Order of two Bloch levels at U in an orthorhombic lattice with space group Pbcm

A particle in the infinite continuum has H = −∇² + V, with

V = 0.2 C₁ − 0.3 C₂ + 0.2 C₃
C₁ = cos x
C₂ = sin x sin y
C₃ = cos x sin 2y sin z

The coordinates are the phases bᵢ·r of the cell's reciprocal basis, so ∇² = ∂x² + 0.75∂y² + 1.25∂z², with energies in units of ħ²b₁²/2m. Reciprocal vectors G = (h, j, l) have integer entries, and |G|² = h² + 0.75j² + 1.25l².

At Bloch vector k = (1/2, 0, 1/2), sector A is even under (x, y, z) → (−x, y + π, z) and (−x, −y, −z). Sector B is even under (x, −y + π, −z), and odd under (−x, y + π, z). Bound their lowest levels, E_A and E_B, and Δ = E_B − E_A.

Bounds are rounded outwards (lower ones down, upper ones up). Percentages, and bounds on Δ for this V, come from the printed numbers.

Term by term V ≥ −(0.2×1 + 0.3×1 + 0.2×1) = −0.7, and subdividing the cell proves V ≥ v = −0.46.

Sector A has symmetrized waves of kinetic energy 0.5625, 1.3125, 1.3125, …, of which 20 are needed.

function | kinetic energy t | mean square
f₁ = cos(x/2) cos(z/2) | 0.5625 | 1/4
f₂ = sin(x/2) sin(y + z/2) | 1.3125 | 1/4
f₃ = sin(x/2) sin(y − z/2) | 1.3125 | 1/4
f₄ = cos(3x/2) cos(z/2) | 2.5625 | 1/4
f₅ = sin(3x/2) sin(y + z/2) | 3.3125 | 1/4
f₆ = sin(3x/2) sin(y − z/2) | 3.3125 | 1/4
f₇ = cos(x/2) cos(2y + z/2) | 3.5625 | 1/4
f₈ = cos(x/2) cos(2y − z/2) | 3.5625 | 1/4
f₉ = sin(x/2) sin(y − 3z/2) | 3.8125 | 1/4
f₁₀ = cos(3x/2) cos(2y + z/2) | 5.5625 | 1/4
f₁₁ = cos(3x/2) cos(2y − z/2) | 5.5625 | 1/4
f₁₂ = sin(3x/2) sin(y − 3z/2) | 5.8125 | 1/4
f₁₃ = cos(x/2) cos(2y + 3z/2) | 6.0625 | 1/4
f₁₄ = cos(x/2) cos(2y − 3z/2) | 6.0625 | 1/4
f₁₅ = sin(x/2) sin(3y − z/2) | 7.3125 | 1/4
f₁₆ = cos(3x/2) cos(2y + 3z/2) | 8.0625 | 1/4
f₁₇ = cos(3x/2) cos(2y − 3z/2) | 8.0625 | 1/4
f₁₈ = sin(3x/2) sin(3y − z/2) | 9.3125 | 1/4
f₁₉ = sin(x/2) sin(3y + 3z/2) | 9.8125 | 1/4
f₂₀ = sin(3x/2) sin(3y + 3z/2) | 11.8125 | 1/4

C₁f₁ = (1/2) f₁ + (1/2) f₄
C₂f₁ = (1/4) f₂ + (1/4) f₃ + (1/4) f₅ + (1/4) f₆
C₃f₁ = −(1/8) f₇ + (1/8) f₈ − (1/8) f₁₀ + (1/8) f₁₁ − (1/8) f₁₃ + (1/8) f₁₄ − (1/8) f₁₆ + (1/8) f₁₇
Vf₁ = 0.1 f₁ − 0.075 f₂ − 0.075 f₃ + 0.1 f₄ − 0.075 f₅ − 0.075 f₆ − 0.025 f₇ + 0.025 f₈ − 0.025 f₁₀ + 0.025 f₁₁ − 0.025 f₁₃ + 0.025 f₁₄ − 0.025 f₁₆ + 0.025 f₁₇
C₁f₂ = −(1/2) f₂ + (1/2) f₅
C₂f₂ = (1/4) f₁ − (1/4) f₄ − (1/4) f₇ + (1/4) f₁₀
C₃f₂ = −(1/8) f₂ + (1/8) f₅ + (1/8) f₉ − (1/8) f₁₂ − (1/8) f₁₅ + (1/8) f₁₈ + (1/8) f₁₉ − (1/8) f₂₀
Vf₂ = −0.075 f₁ − 0.125 f₂ + 0.075 f₄ + 0.125 f₅ + 0.075 f₇ + 0.025 f₉ − 0.075 f₁₀ − 0.025 f₁₂ − 0.025 f₁₅ + 0.025 f₁₈ + 0.025 f₁₉ − 0.025 f₂₀

So f₁ has energy θ = 0.5625 + 0.1 = 0.6625, and squared couplings (after normalization) w₂ = 0.075² = 0.005625, w₃ = 0.075² = 0.005625, w₄ = 0.1² = 0.01, w₅ = 0.075² = 0.005625, w₆ = 0.075² = 0.005625, w₇ = 0.025² = 0.000625, w₈ = 0.025² = 0.000625, w₁₀ = 0.025² = 0.000625, w₁₁ = 0.025² = 0.000625, w₁₃ = 0.025² = 0.000625, w₁₄ = 0.025² = 0.000625, w₁₆ = 0.025² = 0.000625 and w₁₇ = 0.025² = 0.000625. Orthogonal to f₁ and f₂, H ≥ t + v ≥ 1.3125 − 0.46 = 0.8525. So E = 0.6155 is a lower bound if the Schur complement of H − E on f₁ and f₂ is nonnegative. Each other function lowers that by at most the product of its couplings over t + v − E, which leaves 1/4 × [[a, b], [b, c]], with
a = 0.047 − 0.005625/0.237 − 0.01/1.487 − 0.01125/2.237 − 0.00125/2.487 − 0.00125/4.487 − 0.00125/4.987 − 0.00125/6.987 ≥ 0.0103
c = 0.572 − 0.005625/1.487 − 0.015625/2.237 − 0.005625/2.487 − 0.000625/2.737 − 0.005625/4.487 − 0.000625/4.737 − 0.000625/6.237 − 0.000625/8.237 − 0.000625/8.737 − 0.000625/10.737 ≥ 0.55705
|b| = |−0.075 − 0.0075/1.487 + 0.009375/2.237 + 0.001875/2.487 − 0.001875/4.487| ≤ 0.07552
As a > 0 and ac ≥ b², E_A ≥ 0.6155. From above, f₁ + u f₂ has energy (0.6625 − 0.15 u + 1.1875 u²)/(1 + u²), and u = 0.14 gives E_A ≤ 0.6520.

Sector B starts at t = 0.5625, 1.3125, 1.3125, …, of which 20 are needed.

function | t | mean square
g₁ = sin(x/2) cos(z/2) | 0.5625 | 1/4
g₂ = cos(x/2) sin(y + z/2) | 1.3125 | 1/4
g₃ = cos(x/2) sin(y − z/2) | 1.3125 | 1/4
g₄ = sin(3x/2) cos(z/2) | 2.5625 | 1/4
g₅ = cos(3x/2) sin(y + z/2) | 3.3125 | 1/4
g₆ = cos(3x/2) sin(y − z/2) | 3.3125 | 1/4
g₇ = sin(x/2) cos(2y + z/2) | 3.5625 | 1/4
g₈ = sin(x/2) cos(2y − z/2) | 3.5625 | 1/4
g₉ = cos(x/2) sin(y − 3z/2) | 3.8125 | 1/4
g₁₀ = sin(3x/2) cos(2y + z/2) | 5.5625 | 1/4
g₁₁ = sin(3x/2) cos(2y − z/2) | 5.5625 | 1/4
g₁₂ = cos(3x/2) sin(y − 3z/2) | 5.8125 | 1/4
g₁₃ = sin(x/2) cos(2y + 3z/2) | 6.0625 | 1/4
g₁₄ = sin(x/2) cos(2y − 3z/2) | 6.0625 | 1/4
g₁₅ = cos(x/2) sin(3y − z/2) | 7.3125 | 1/4
g₁₆ = sin(3x/2) cos(2y + 3z/2) | 8.0625 | 1/4
g₁₇ = sin(3x/2) cos(2y − 3z/2) | 8.0625 | 1/4
g₁₈ = cos(3x/2) sin(3y − z/2) | 9.3125 | 1/4
g₁₉ = cos(x/2) sin(3y + 3z/2) | 9.8125 | 1/4
g₂₀ = cos(3x/2) sin(3y + 3z/2) | 11.8125 | 1/4

C₁g₁ = −(1/2) g₁ + (1/2) g₄
C₂g₁ = (1/4) g₂ + (1/4) g₃ − (1/4) g₅ − (1/4) g₆
C₃g₁ = (1/8) g₇ − (1/8) g₈ − (1/8) g₁₀ + (1/8) g₁₁ + (1/8) g₁₃ − (1/8) g₁₄ − (1/8) g₁₆ + (1/8) g₁₇
Vg₁ = −0.1 g₁ − 0.075 g₂ − 0.075 g₃ + 0.1 g₄ + 0.075 g₅ + 0.075 g₆ + 0.025 g₇ − 0.025 g₈ − 0.025 g₁₀ + 0.025 g₁₁ + 0.025 g₁₃ − 0.025 g₁₄ − 0.025 g₁₆ + 0.025 g₁₇
C₁g₂ = (1/2) g₂ + (1/2) g₅
C₂g₂ = (1/4) g₁ + (1/4) g₄ − (1/4) g₇ − (1/4) g₁₀
C₃g₂ = (1/8) g₂ + (1/8) g₅ − (1/8) g₉ − (1/8) g₁₂ + (1/8) g₁₅ + (1/8) g₁₈ − (1/8) g₁₉ − (1/8) g₂₀
Vg₂ = −0.075 g₁ + 0.125 g₂ − 0.075 g₄ + 0.125 g₅ + 0.075 g₇ − 0.025 g₉ + 0.075 g₁₀ − 0.025 g₁₂ + 0.025 g₁₅ + 0.025 g₁₈ − 0.025 g₁₉ − 0.025 g₂₀

Here θ = 0.5625 − 0.1 = 0.4625, and w₂ = 0.075² = 0.005625, w₃ = 0.075² = 0.005625, w₄ = 0.1² = 0.01, w₅ = 0.075² = 0.005625, w₆ = 0.075² = 0.005625, w₇ = 0.025² = 0.000625, w₈ = 0.025² = 0.000625, w₁₀ = 0.025² = 0.000625, w₁₁ = 0.025² = 0.000625, w₁₃ = 0.025² = 0.000625, w₁₄ = 0.025² = 0.000625, w₁₆ = 0.025² = 0.000625 and w₁₇ = 0.025² = 0.000625. Keeping g₁ and g₂, with E = 0.4317 below 1.3125 − 0.46:
a = 0.0308 − 0.005625/0.4208 − 0.01/1.6708 − 0.01125/2.4208 − 0.00125/2.6708 − 0.00125/4.6708 − 0.00125/5.1708 − 0.00125/7.1708 ≥ 0.00564
c = 1.0058 − 0.005625/1.6708 − 0.015625/2.4208 − 0.005625/2.6708 − 0.000625/2.9208 − 0.005625/4.6708 − 0.000625/4.9208 − 0.000625/6.4208 − 0.000625/8.4208 − 0.000625/8.9208 − 0.000625/10.9208 ≥ 0.99202
|b| = |−0.075 + 0.0075/1.6708 − 0.009375/2.4208 − 0.001875/2.6708 + 0.001875/4.6708| ≤ 0.07469
As a > 0 and ac ≥ b², E_B ≥ 0.4317. From above, g₁ + u g₂ has energy (0.4625 − 0.15 u + 1.4375 u²)/(1 + u²), and u = 0.076 gives E_B ≤ 0.4568.

So far −0.2203 ≤ Δ ≤ −0.1587, which already puts B lower. Now let P project on a sector's n functions of least kinetic energy, listed above or not. Ritz's upper bound ignores the rest. Schur's lower bound keeps the couplings to them, but lowers V to −0.46 among them. Aronszajn's lowers W = V + 0.46 ≥ 0 to WP(PWP)⁻¹PW, and also bounds the second level, which Temple's inequality needs.

sector | n | Ritz (upper) | Schur | Aronszajn | Temple | (upper − best lower)/splitting | time
A | 1 | 0.663 | 0.604 | 0.609 | 0.465 | 28% | 4 ms
A | 3 | 0.643 | 0.628 | 0.629 | 0.593 | 7.4% | 4 ms
A | 7 | 0.6328 | 0.6315 | 0.6315 | 0.6232 | 0.68% | 4 ms
A | 16 | 0.63206 | 0.63164 | 0.63164 | 0.62756 | 0.22% | 5 ms
A | 37 | 0.6316852 | 0.6316817 | 0.6316817 | 0.6316169 | 0.0018% | 7 ms
B | 1 | 0.463 | 0.424 | 0.427 | 0.366 | 19% | 4 ms
B | 3 | 0.451 | 0.439 | 0.439 | 0.422 | 6.3% | 4 ms
B | 7 | 0.4425 | 0.4411 | 0.4411 | 0.4366 | 0.74% | 4 ms
B | 16 | 0.44169 | 0.44123 | 0.44124 | 0.43881 | 0.24% | 5 ms
B | 37 | 0.4412609 | 0.4412591 | 0.4412591 | 0.4412395 | 0.00095% | 7 ms

Hence −0.1904261 ≤ Δ ≤ −0.1904208, and B is lower. Among all the levels at this k (uncertified), E_A is shared by bands 3 and 4 and E_B is shared by bands 1 and 2.

First-order perturbation theory gives Δ = −0.2. Second order gives 0.6625 − 0.01125/0.75 − 0.01/2 − 0.01125/2.75 − 0.00125/3 − 0.00125/5 − 0.00125/5.5 − 0.00125/7.5 ≈ 0.63735 for A, which is provably too high, by about 3.0% of |Δ|. For B it gives 0.4625 − 0.01125/0.75 − 0.01/2 − 0.01125/2.75 − 0.00125/3 − 0.00125/5 − 0.00125/5.5 − 0.00125/7.5 ≈ 0.43735, which is provably too low, by about 2.1% of |Δ|.

By Hellmann–Feynman, ⟨C⟩ is a level's slope in that term's amplitude. The means in the converged states are uncertified, and the last column is proved.

term | mean in f₁ | in state A | in g₁ | in state B | Δ without the term
C₁ | 1/2 | 0.41 | −1/2 | −0.53 | [−0.000001, 0.000001]
C₂ | 0 | 0.16 | 0 | 0.10 | [−0.200, −0.199]
C₃ | 0 | −0.01 | 0 | −0.01 | [−0.191, −0.190]